Eight pairs in 16 levels of a triaxial oscillator, with constant pairing

A grain has 16 twofold levels at ε₁, …, ε₁₆ = 0, 1.3, 2.5, 4.4, 5.6, 6.3, 7.5, 8.8, 8.8, 10, 10.6, 11.9, 12.5, 13.1, 13.8, 15. With b_i† creating a pair in level i and n_i = b_i†b_i = 0 or 1, H = Σ 2ε_i n_i − Σ G_ij b_i†b_j, where G_ij = 0.8 for all i and j. Bound the lowest energy E of 16 electrons that are all paired (12,870 states).

Bounds are rounded outwards (lower ones down, upper ones up). Gaps come from the printed numbers.

The best single filling of eight levels gives E ≤ 72.8 − 6.4 = 66.4. ⟨H⟩ is linear in the positive matrix P_ij = ⟨b_i†b_j⟩ of trace 8, and a single pair's energies are ≥ −3.08, 1.41, 4.09, 7.50, …, so E ≥ 8·(−3.08) = −24.64. Yang's cap of 8·9/16 = 9/2 on P's eigenvalues gives E ≥ (9/2)·(−3.08) + (7/2)·1.41 ≥ −8.93.

Projected BCS gives E ≤ 51.313 and diagonalization gives E ≤ 51.238, a gain of 15.162 on the single filling, and gaps are shares of that. Minimizing ⟨H⟩ under more and more conditions that every state obeys (⪰ 0 marks a Gram matrix) gives lower bounds:
(1) P ⪰ 0, ⟨n_i⟩ ≤ 1 and Σ⟨n_i⟩ = 8 (136 moments, 60 ms): E ≥ −5.247, gap 373%. This optimum has |P(1,2)| = 1.00, above √((1 − ⟨n₁⟩)(1 − ⟨n₂⟩)) = √((1 − 1.00)(1 − 1.00)), which (2) forbids.
(2) Holes, ⟨b_i b_j†⟩ ⪰ 0 (136 moments, 60 ms): E ≥ 28.982, gap 147%.
(3) Positive density matrices for all 120 sets of two levels (256 moments, 0.4 s): E ≥ 28.982, no gain to these digits.
(4) ⟨n_i n_j⟩ ⪰ 0 and Σ_j ⟨n_i n_j⟩ = 8⟨n_i⟩ (256 moments, 0.4 s): E ≥ 50.824, gap 2.7%.
(5) The 32 matrices ⟨m b_i†b_j + (1 − m) b_j b_i†⟩ ⪰ 0, with m = n_k or 1 − n_k and i, j ≠ k (256 moments, 0.5 s): E ≥ 50.824, no gain to these digits.
(6) Both halves of (5) separately, with Σ_(k≠i,j) ⟨n_k b_i†b_j⟩ = 7 P_ij for i ≠ j (1,936 moments, 4 s): E ≥ 50.833, gap 2.7%.
At (5), dropping (2) gives 50.666, (3) gives 31.243 and (4) gives 42.992.

Some of the moments at some of these optima (uncertified), beside the trial states':
optimum | (1) | (2) | (4) | projected BCS | diagonalization
⟨n₁⟩ | 1.00 | 0.70 | 0.93 | 0.93 | 0.93
⟨n₅⟩ | 1.00 | 0.50 | 0.77 | 0.76 | 0.77
⟨n₆⟩ | 0.76 | 0.50 | 0.73 | 0.72 | 0.72
⟨n₇⟩ | 0.49 | 0.50 | 0.63 | 0.61 | 0.61
⟨n₈⟩ | 0.33 | 0.50 | 0.47 | 0.47 | 0.47
⟨n₉⟩ | 0.33 | 0.50 | 0.47 | 0.47 | 0.47
⟨n₁₀⟩ | 0.24 | 0.50 | 0.33 | 0.35 | 0.34
⟨n₁₁⟩ | 0.21 | 0.50 | 0.28 | 0.29 | 0.29
⟨n₁₂⟩ | 0.16 | 0.50 | 0.20 | 0.21 | 0.21
⟨n₁₆⟩ | 0.10 | 0.31 | 0.10 | 0.10 | 0.10
P(8,1) | 0.57 | 0.39 | 0.13 | 0.14 | 0.14
P(8,7) | 0.40 | 0.50 | 0.28 | 0.27 | 0.27
P(8,9) | 0.33 | 0.50 | 0.32 | 0.28 | 0.28
P(8,10) | 0.28 | 0.50 | 0.27 | 0.26 | 0.26
P(8,16) | 0.18 | 0.39 | 0.15 | 0.17 | 0.16
P's top eigenvalue | 8.00 | 7.48 | 3.17 | 3.17 | 3.16

In all, E is 50.833 to 51.238, with the lower bound from step (6), whose own certificate isn't printed. Other sectors are bounded by separate runs of step (6) and of the trial states. A single electron added to level 9 blocks it and brings ε = 8.8, for an energy of 64.375 to 64.773, while 8 pairs have 50.833 to 51.238 and 9 have 68.195 to 68.580. The first minus the mean of the other two, an odd–even difference, is 4.466 to 5.259, so an unpaired electron in this level costs energy.